Is Seidl's plan optimal for two electrons with a softened Coulomb repulsion?

On a continuous line, the unit cells from x = 0 to 6 have constant densities ρ = A 0.8, B 0.7, C 0.2, D 0.1, E 0.1, F 0.1. Pairs at distance d repel with w = 1/√(d² + 6.25). V is the least mean repulsion of any plan, a joint distribution of the 2 positions with density ρ.

Bounds on V are rounded outwards (lower ones down, upper ones up), and percentages come from the printed numbers. Numbers after “at least” are rounded down, and those after “within” up, as is the constant κ.

With ∫xρ = 3.3 and ∫x²ρ ≈ 9.47, the mean d² of a pair is at most 2(9.47 − 10.89/2) = 8.05, which would need a fixed centre of mass. As w is falling and convex in d², V ≥ 0.264.

The running totals of ρ are 0.8, 1.5, 1.7, 1.8, 1.9, 2. Seidl's plan puts particles where they reach t and t + 1, for t uniform in (0, 1), moving linearly through
t | positions | repulsion, at the unrounded positions
0 | 0, 1.29 | 0.356
0.5 | 0.63, 2 | 0.350
0.7 | 0.88, 3 | 0.305
0.8 | 1, 4 | 0.256
0.9 | 1.14, 5 | 0.218
1 | 1.29, 6 | 0.187
Integrating over t gives V ≤ 0.3138514. The plan would be optimal if w were convex in d, but w is concave below d ≈ 1.77. The tangent at d = 3.19 stays under w down to 0, and using it on that stretch makes w convex and gives V ≥ 0.3025393. The two differ because neighbours come within 1.29.

A plan on cell centres becomes a continuous one, with the same distances, when all particles slide together across their cells. This one gives V ≤ 0.3186:
probability | cells | d | repulsion, rounded
0.3 | AB | 1 | 0.3714
0.2 | AC | 2 | 0.3123
0.1 | AD | 3 | 0.2561
0.1 | AE | 4 | 0.2120
0.1 | AF | 5 | 0.1789
0.2 | BB | 0 | 0.4000

For a lower bound, take any plan and round each coordinate up or down at random, independently and without bias, to a mesh of spacing h. That adds a variance of h²/6 on average, so if w″ ≤ κ the repulsion rises by at most κh²/6 for each pair. Here w″ peaks at d² = 9.375, and κ = 0.013 suffices. Whatever the plan, each cell's weight goes equally to its ends, giving node occupations m. So for any potential u on the nodes, the rounded plan costs at least the mesh bound, Σmu + min(repulsion − Σu), minimized over all their configurations. For h = 1, with an optimal u rounded:
x = 0, 1, 2, 3, 4, 5, 6: m = 0.4, 0.75, 0.45, 0.15, 0.1, 0.1, 0.05; u = 0.1621, 0.2211, 0.1925, 0.1335, 0.0772, 0.0331, 0
Rounded down, Σmu is 0.34834 and the minimum is −0.04226, with particles at 0 and 2.

Finer meshes, with upper bounds from sliding plans across cells of side h (the best of which stands for V in gap/V), give
h | nodes | mesh bound | κh²/6, rounded up | V ≥ | V ≤ | gap/V | time
1 | 7 | 0.3060 | 0.0022 | 0.3038 | 0.3186 | 4.8% | 0.01 s
1/2 | 13 | 0.3099 | 0.0006 | 0.3093 | 0.3125 | 1.0% | <0.01 s
1/4 | 25 | 0.31080 | 0.00014 | 0.31066 | 0.31146 | 0.26% | 0.01 s
1/8 | 49 | 0.311016 | 0.000034 | 0.310982 | 0.311188 | 0.066% | 0.02 s
1/16 | 97 | 0.311066 | 0.000009 | 0.311057 | 0.311110 | 0.017% | 0.03 s
1/32 | 193 | 0.3110825 | 0.0000022 | 0.3110803 | 0.3110929 | 0.0041% | 0.07 s

In the finest mesh plan, particles can coincide, and the centre of mass has variance 0.53, against 0.71 in Seidl's. A particle's mean distance to its nearest neighbour, by its cell, is (uncertified)
cell | A | B | C | D | E | F
Seidl's plan | 1.59 | 2.05 | 1.75 | 2.56 | 3.43 | 4.29
mesh plan | 2.33 | 0.97 | 2.17 | 2.88 | 3.68 | 4.53

The best of these bounds are 0.3110803 ≤ V ≤ 0.3110929, so Seidl's plan is too high by at least 0.88%. Changing the range in w = 1/√(d² + s), and taking the better of the mesh h = 1/16 and the bounds from Seidl's plan:
s | V ≥ | V ≤ | Seidl's plan | which is
1 | 0.4879 | 0.4880 | 0.4880 | optimal, as the tangent at d = 1.28 leaves w unchanged at all its distances
2.25 | 0.41905 | 0.41916 | 0.41916 | within 0.027%, but not proved optimal
16 | 0.2183 | 0.2185 | 0.2215 | too high by at least 1.3%
56.25 | 0.126649 | 0.126655 | 0.127914 | too high by at least 0.99%